The Neumann gap of an octomino

· · A ·
B · C D
E F G ·
H · · ·

With ∂ψ/∂n = 0 on the boundary of these 8 unit squares, the continuum −∇² has λ₁ = 0. Bound λ₂. Where is its eigenfunction steepest?

Bounds are rounded outwards (lower ones down, upper ones up). Widths come from the printed bounds.

Let m be the mean of ψ on a square. Over adjacent pairs, Σ(m − m′)² ≤ ∫|∇ψ|², and the variance within the squares is at most ∫|∇ψ|²/π². Adding the variances between and within them gives 1/λ₂ ≤ 1/a + 1/π², where a is the gap of the squares' graph Laplacian.

The graph is a tree. Join every pair of squares by its path. By Cauchy–Schwarz, 8/a is at most the largest total length of the paths through one link.

link | smaller side | sizes | each side's summed distances to it | total length
FG | BEFH | 4, 4 | 5, 5 | 4×4 + 4×5 + 4×5 = 56
CG | ACD | 3, 5 | 2, 9 | 3×5 + 5×2 + 3×9 = 52
EF | BEH | 3, 5 | 2, 9 | 3×5 + 5×2 + 3×9 = 52
AC | A | 1, 7 | 0, 15 | 7 + 15 = 22
BE | B | 1, 7 | 0, 15 | 7 + 15 = 22
CD | D | 1, 7 | 0, 15 | 7 + 15 = 22
EH | H | 1, 7 | 0, 15 | 7 + 15 = 22

So a ≥ 1/7 and λ₂ ≥ 0.140. The Laplacian has the diagonal (1, 1, 3, 1, 3, 2, 2, 1). With 0.186 taken off it, the pivots are 0.814, 0.814, 1.59, 0.183, 1.59, 1.18, −1.83, 0.0022. Only G's is negative, so a > 0.186 and λ₂ ≥ 0.182. From above, try a bilinear ψ with these corner values:

  ·   ·  24  24   ·
−21 −22  21  20  20
−21 −16   6  15  21
−21 −16   0   8   ·
−21 −22   ·   ·   ·

Summed from A to H, ∫|∇ψ|² = (76 + 114 + 796 + 114 + 150 + 2256 + 688 + 114)/6 = 718, ∫ψ² = (17860 + 14448 + 9022 + 13044 + 12396 + 2640 + 2236 + 14448)/36 = 4783/2 and ∫ψ = −1. Without its mean, ψ gives λ₂ ≤ 0.301. On triangles of diameter h, Crouzeix–Raviart elements with Liu's correction, and conforming linear ones, give these lower and upper bounds:

h | edges | lower | upper | width/upper | time
1 | 57 | 0.218 | 0.305 | 29% | 6 ms
1/2 | 210 | 0.238 | 0.273 | 13% | 10 ms
1/4 | 804 | 0.247 | 0.261 | 5.4% | 20 ms
1/8 | 3144 | 0.2512 | 0.2565 | 2.1% | 0.1 s (also bounding λ₃ to λ₆)

As the last mesh also gives λ₃ ≥ 1.19, the level is simple. An accurate trial state spends these percentages of its kinetic energy in each square, uncertified:

 ·  ·  2  ·
 2  · 18  3
 9 43 21  ·
 2  ·  ·  ·

C, F and G take 82% of it, on 38% of the area.